Ground state of 25 particles with the logarithmic repulsion −ln r on an oblate spheroid

25 identical classical particles lie on the spheroid ρ² + (z/0.5)² = 1 (ρ is the distance from the z axis). Each of the 300 pairs adds v = −ln r, with r the straight-line distance. Enclose the lowest energy E₀ over all configurations.

Bounds are rounded outwards (lower ones down, upper ones up). Gaps come from the printed bounds, and shares of the gap are rounded so that they add up.

The tangent in r² at r = 1.44 gives v ≥ 0.13535 − 0.24113r² (rounded outwards). All points lie in a ball of squared radius 1, so Σ_pairs r² ≤ 625, and E₀ ≥ −110.2. A regular 25-gon at ρ = 1 has the distances 0.251, 0.497, 0.736, 0.964, 1.176, 1.369, 1.541, 1.689, 1.81, 1.902, 1.965, 1.996. Unrounded, they give v = 1.3836, 0.69840, 0.30619, 0.037175, −0.16175, −0.31415, −0.43245, −0.52393, −0.59314, −0.64297, −0.67528, −0.69117, so E₀ ≤ −40.23.

The best of 600 numerical descents (point group C2), with its particles grouped by place on the meridian, and with distances and energies from the unrounded positions:
particles | ρ | z | azimuths φ (°) | nearest r | Σv within
25 | 0.93 to 1 | −0.18 to 0.18 | 0 17 34 46 60 76 90 104 119 133 147 162 176 191 205 219 234 249 263 276 292 309 316 335 353 | 0.34 to 0.35 | −42.4676
The total, verified and rounded up, gives E₀ ≤ −42.467.

Let K(x, x′) = Σ_m K_m(s, s′) cos m(φ − φ′), s being the place on the meridian. If each K_m is a positive semidefinite form in a few functions of s, then Σ_ij K, with i = j included, is a sum of squares. Subtracting it and sharing the one-body terms among the pairs gives E₀ ≥ 300 min [v − 2K(x, x′) + W(x) + W(x′)] with W = −K(x, x)/24. With functions adapted to the trial configuration above, a semidefinite program picks K at sampled positions, and the minimum is then bounded rigorously on small cells that cover all positions. Its dual, the relaxed optimum, is a pair distribution that no configuration need have. The table gives its (uncertified) particle count and mean z. Gaps are relative to 25a|v′(a)| = 25.0, with a = 0.341 the median nearest distance.
functions for m = 0, 1, … | relaxed optimum | lower bound | gap | seconds
4 2 1 1 1 | 25 at ≈0 | −57.0 | 58% | 7.0
6 3 3 2 1 1 1 | 25 at ≈0 | −48.64 | 25% | 6.4
8 6 5 4 3 2 2 1 1 1 | 25 at ≈0 | −44.11 | 6.6% | 8.7
11 8 7 7 6 5 4 3 3 2 2 2 1 1 | 25 at ≈0 | −42.722 | 1.0% | 19
13 11 10 10 9 8 7 6 5 5 4 3 3 2 2 2 1 1 | 25 at ≈0 | −42.543 | 0.30% | 21

Of the best kernel's gap of 0.076 (with shares from unrounded values), 18% is the trial's Σ_ij K, led by m = 8 (4%) and m = 5 (3%). Passing from sampled positions to whole cells loses 57%, and the rest is pairs above the minimum.

In all, −42.543 ≤ E₀ ≤ −42.467, a gap of 0.30% against the tangent's 271%.